The order of the low levels of two electrons on three charges 3/4 (line, R = 2 bohr)

Two electrons move in the continuum around fixed point charges: X(1), X(2) and X(3) lie on a line in that order, with spacing R, where R = 2. In atomic units Ĥ = h₁ + h₂ + 1/r₁₂, with h = −∇²/2 − (3/4)/r_X(1) − (3/4)/r_X(2) − (3/4)/r_X(3). Energies omit the Coulomb energy among the centres, 2·(9/16)/2 + (9/16)/4 = 0.703125. The point group is D∞h, of whose rotations about the z axis only multiples of 45° are used to sort the states. Levels are numbered 1¹Σg⁺, 2¹Σg⁺, … in each sector. How much of their order can be proved?

Bounds are rounded outwards (lower ones down, upper ones up). Gaps come from the printed numbers.

The states of h below −0.122 are counted by the eigenvalues above 1 of its Birman–Schwinger kernel. Expanding that in 1518 Sturmians, with a bound on the rest, shows that eigenvalue number 31 is at most 0.96, so there are only 30: 6×σg + 4×σu + 4×πu + 2×πg + 2×δg + δu + φu. Gaussian orbitals |i⟩ approximate those, and 3×σg + πg + δg + 2×σu + 2×πu more allow for correlation. Bounds on their residuals prove h ≥ Σ eᵢ|i⟩⟨i| − 0.122(1 − P), where P projects on all 43. These are the main ones used below, with their radius about the centre of charge, their mean inverse distance from each kind of centre (which shows where they sit) and their e:

orbital | √⟨r²⟩ | ⟨1/r_X(1)⟩ | ⟨1/r_X(2)⟩ | e
1σg | 1.81 | 0.54 | 0.86 | −1.0136
1σu | 2.63 | 0.61 | 0.46 | −0.7174
1πu | 3.36 | 0.32 | 0.38 | −0.4622
2σg | 3.81 | 0.38 | 0.49 | −0.4352

Without repulsion a configuration has its bare energy, the sum of its e. A state with an electron outside P is only known to lie above −1.0136 − 0.122 = −1.1356, a ceiling on every bound from these orbitals. Bazley's projection restores part of the repulsion: by Cauchy–Schwarz, 1/r₁₂ is at least the operator that is (Q r₁₂ Q)⁻¹ on a set Q of configurations and 0 elsewhere, so that replacement lowers every level. Here Q holds all 1849 products, and the true Ĥ in the same space gives upper bounds (31 s). Each gap is relative to the level's distance below the one-electron ion at −1.013.

level | leading configuration (uncertified) | its bare energy | lower | upper | gap
1¹Σg⁺ | (1σg)² 87% | −1.0136 − 1.0136 = −2.0272 | −1.564 | −1.552 | 2.2%
1³Σu⁺ | 1σg 1σu 96% | −1.0136 − 0.7174 = −1.7310 | −1.425 | −1.421 | 0.98%
1¹Σu⁺ | 1σg 1σu 81% | −1.0136 − 0.7174 = −1.7310 | −1.286 | −1.273 | 5.0%
1³Πu | 1σg 1πu 85% | −1.0136 − 0.4622 = −1.4758 | −1.201 | −1.198 | 1.6%
1³Σg⁺ | 1σg 2σg 73% | −1.0136 − 0.4352 = −1.4488 | −1.196 | −1.193 | 1.7%
1¹Πu | 1σg 1πu 68% | −1.0136 − 0.4622 = −1.4758 | −1.176 | −1.172 | 2.5%
2¹Σg⁺ | 1σg 2σg 36% | −1.0136 − 0.4352 = −1.4488 | −1.165 | −1.159 | 4.1%

The same calculation puts every other level at −1.141 or above, so exactly 3·1 + 1·2 + 2·3 + 1·6 = 17 states lie lower, counting each level's spin and spatial degeneracy. The proved order is 1¹Σg⁺ < 1³Σu⁺ < 1¹Σu⁺ < 1³Πu < 1³Σg⁺ < 1¹Πu < 2¹Σg⁺. Repulsion puts 1³Σg⁺ below 1¹Πu, although 1σg 2σg starts 0.0270 above 1σg 1πu.

Separate Temple–Lehmann bounds with correlated Gaussians narrow 1¹Σg⁺ to [−1.553975296, −1.553974315], 1³Σu⁺ to [−1.42192022, −1.42191905], 1¹Σu⁺ to [−1.27520494, −1.27519614] and 2¹Σg⁺ to [−1.16019, −1.16002].

Where one configuration makes up at least half of both a triplet and a singlet of the same symmetry, the best of these enclosures test Hund's rule. The means are those of the pure configuration in each spin:

configuration | levels | ⟨r₁₂⟩ | ⟨1/r₁₂⟩ | singlet − triplet | lower level
1σg 1σu | 1³Σu⁺, 1¹Σu⁺ | 3.47, 2.37 | 0.331, 0.555 | [0.14671411, 0.14672408] | triplet
1σg 1πu | 1³Πu, 1¹Πu | 3.75, 3.32 | 0.313, 0.391 | [0.022, 0.029] | triplet